Which solvable potential comes closest to a sum of two powers?

In the continuum in three dimensions, H = −∇² + V(r) (ħ = 1, mass ½), with V(r) = r³ + 0.2√r. With n radial nodes, bound the levels (n = 0, ℓ = 0), (n = 1, ℓ = 0), (n = 0, ℓ = 2) and (n = 2, ℓ = 0) by pointwise comparison with solvable potentials. Errors, in brackets, are relative to the kinetic energy.

Bounds are rounded outwards (lower ones down, upper ones up). Errors and the gap come from the printed numbers.

Let U be V plus the centrifugal term. If U − W ≥ c everywhere, min–max puts each level above c plus W's level, and U − W ≤ c puts it below. Each c is proved in interval arithmetic, for rounded parameters. Only some of the forms tried are listed. On each side the last is the best, leaving aside any that barely improves on a simpler one. Errors are measured from the middle of the node count's interval.

For n = 0, ℓ = 0, U = r³ + 0.2√r, and a validated node count gives 3.642 < E < 3.643, with a kinetic energy near 2.09.
- The oscillator form, W = s(s − 1)/r² + b²r², has the level b(4n + 2s + 1). With s = 1 and b = 1.29: W = 1.6641r² and U − W ≥ −0.474, tightest at r ≈ 1.1. Adding 1.29·3 ≈ 3.870 gives E ≥ 3.39 (12%).
- From below, the search found no gain from moving s away from 1 in the oscillator form.
- The trigonometric Rosen–Morse form, W = s(s − 1)α²/sin²(αr) − bα cot(αr), has the level −b²/(2n + 2s)² + α²(n + s)² inside a wall at π/α. With α = 1.4, s = 1.39 and b = 1.8: W = 1.062516/sin²(1.4r) − 2.52 cot(1.4r) and U − W ≤ 0.724, tightest at r ≈ 0.56 and 1.5. Adding 1.946² − (1.8/2.78)² ≈ 3.368 gives E ≤ 4.10 (22%).
The gap is 34%. This is how far the two best curves lie from U:
r | 0.27 | 0.55 | 0.94 | 1.4 | 1.8
probability inside r | 2% | 15% | 50% | 86% | 98%
oscillator, below | 0.476 | 0.285 | 0.028 | 0.193 | 1.183
trigonometric Rosen–Morse, above | 2.055 | 0.003 | 0.178 | 0.018 | 1.275

For n = 1, ℓ = 0, U = r³ + 0.2√r, and a validated node count gives 9.742 < E < 9.743, with a kinetic energy near 5.74.
- Oscillator, with s = 1 and b = 1.52: W = 2.3104r² and U − W ≥ −1.58, tightest at r ≈ 1.5. Adding 1.52·7 ≈ 10.640 gives E ≥ 9.06 (12%).
- Trigonometric Rosen–Morse, with α = 1.2, s = 1.47 and b = 2.95: W = 0.994896/sin²(1.2r) − 3.54 cot(1.2r) and U − W ≤ 2.37, tightest at r ≈ 0.44 and 1.9. Adding 2.964² − (2.95/4.94)² ≈ 8.429 gives E ≤ 10.80 (18%).

For n = 0, ℓ = 2, U = r³ + 0.2√r + 6/r², and a validated node count gives 9.387 < E < 9.388, with a kinetic energy near 5.51.
- Oscillator, with s = 3 and b = 1.52: W = 6/r² + 2.3104r² and U − W ≥ −1.58, tightest at r ≈ 1.5. Adding 1.52·7 ≈ 10.640 gives E ≥ 9.06 (5.9%).
- The Morse form, W = α²b²(e^(−2α(r − s)) − 2e^(−α(r − s))), has the level −α²(b − n − ½)² if b > n + ½, on the whole line, which only lowers it. With α = 0.48, s = 1.32 and b = 14.6: W = 49.112064[e^(−0.96(r − 1.32)) − 2e^(−0.48(r − 1.32))] and U − W ≥ 54.954, tightest at r ≈ 0.97. Adding −(0.48·14.1)² ≈ −45.806 gives E ≥ 9.14 (4.5%).
- Trigonometric Rosen–Morse, with α = 0.93, s = 3.66 and b = 6.77: W = 8.42032044/sin²(0.93r) − 6.2961 cot(0.93r) and U − W ≤ −1.204, tightest at r ≈ 1.0 and 1.9. Adding 3.4038² − (6.77/7.32)² ≈ 10.730 gives E ≤ 9.53 (2.6%).

For n = 2, ℓ = 0, U = r³ + 0.2√r, and a validated node count gives 16.608 < E < 16.609, with a kinetic energy near 9.85.
- Morse, with α = 0.69, s = 0.489 and b = 8.13: W = 31.46873409[e^(−1.38(r − 0.489)) − 2e^(−0.69(r − 0.489))] and U − W ≥ 26.4, tightest at r ≈ 0 and 1.8. Adding −(0.69·5.63)² ≈ −15.091 gives E ≥ 11.30 (54%).
- Oscillator, with s = 1 and b = 1.65: W = 2.7225r² and U − W ≥ −2.721, tightest at r ≈ 1.8. Adding 1.65·11 ≈ 18.150 gives E ≥ 15.42 (12%).
- Trigonometric Rosen–Morse, with α = 1, s = 1.83 and b = 5.9: W = 1.5189/sin²(r) − 5.9 cot(r) and U − W ≤ 4.472, tightest at r ≈ 0.49 and 2.3. Adding 3.83² − (5.9/7.66)² ≈ 14.076 gives E ≤ 18.55 (20%).

By these comparisons, the step from (n = 0, ℓ = 2) up to (n = 1, ℓ = 0) is between −0.5 and 1.7, which leaves their order open.